Testing the largest local energy for a quadratic-plus-quartic potential on the line

(a) A particle on the line has H = −d²/dx² + V with V = x⁴/2 + x²/4 (ħ²/2m = 1). E₀ is its lowest energy. The ground state has no node, so work among even states. By symmetry all formulas are written for x > 0. Let φ > 0 have −φ′/φ = W, where W = −3x². Prove or refute the claim E₀ ≤ sup Hφ/φ.
(b) As in (a), with V = x⁴/2 + 9x² and W = −4x² − x/2.

Bounds are rounded outwards (lower ones down, upper ones up). Gaps and percentages come from the rounded numbers as printed.

(a) The local energy is U = Hφ/φ = V + W′ − W². Here
  W′ = −6x and W² = 9x⁴
  U = −17x⁴/2 + x²/4 − 6x
  −U = x(x − 2/3)²(17x/2 + 34/3) + 133x²/12 + 26x/27 ≥ 0
so sup U ≤ 0. That would bound E₀ if φ were a trial state, but it is not normalizable.

The other half of Barta's inequality, E₀ ≥ inf U, holds for any other W too, and needs no decay. With W = ax, U = x⁴/2 + (1/4 − a²)x² + a, and inf U is largest near a = 0.898. For W = x,
  W′ = 1 and W² = x²
  U = x⁴/2 − 3x²/4 + 1
  U − 23/32 = x⁴/2 − 3x²/4 + 9/32 = (1/2)(x² − 3/4)² ≥ 0
so E₀ ≥ 23/32 > 0.718. That exceeds 0, so the claim is false.

Upper bound. The state ψ = e^(−ax²/2) has ⟨xⁿ⁺²⟩/⟨xⁿ⟩ = (n + 1)/(2a), and kinetic energy a/2. So ⟨H⟩ = a/2 + 3/(8a²) + 1/(8a), which has a minimum near a = 1.22, and a = 4/3 gives E₀ ≤ 2/3 + 27/128 + 3/32 = 373/384 < 0.972.

So 0.718 ≤ E₀ ≤ 0.972, a gap of 27% of the zero-point energy. Numerically (uncertified) E₀ ≈ 0.9516. On the same scale the lower bound misses it by 25%, and the upper by 2.1%.

(b) Here
  W′ = −8x − 1/2 and W² = 16x⁴ + 4x³ + x²/4
  U = −31x⁴/2 − 4x³ + 35x²/4 − 8x − 1/2
  −1/2 − U = 31x⁴/2 + 4x³ − 35x²/4 + 8x = x(x − 1/2)²(31x/2 + 39/2) + 55x²/8 + 25x/8 ≥ 0
so sup U ≤ −1/2 = −0.5. That would bound E₀ if φ were a trial state, but it is not normalizable.

With W = ax, U = x⁴/2 + (9 − a²)x² + a, and inf U is largest near a = 3.03. For W = 3x,
  W′ = 3 and W² = 9x²
  U = x⁴/2 + 3
  U − 3 = x⁴/2 ≥ 0
so E₀ ≥ 3. That exceeds −1/2, so the claim is false.

Upper bound. The state ψ = e^(−ax²/2) has ⟨xⁿ⁺²⟩/⟨xⁿ⟩ = (n + 1)/(2a), and kinetic energy a/2. So ⟨H⟩ = a/2 + 3/(8a²) + 9/(2a), which has a minimum near a = 3.08, and a = 3 gives E₀ ≤ 3/2 + 1/24 + 3/2 = 73/24 < 3.0417.

So 3.0000 ≤ E₀ ≤ 3.0417, a gap of 1.4% of the zero-point energy. Numerically (uncertified) E₀ ≈ 3.04041. On the same scale the lower bound misses it by 1.3%, and the upper by 0.042%.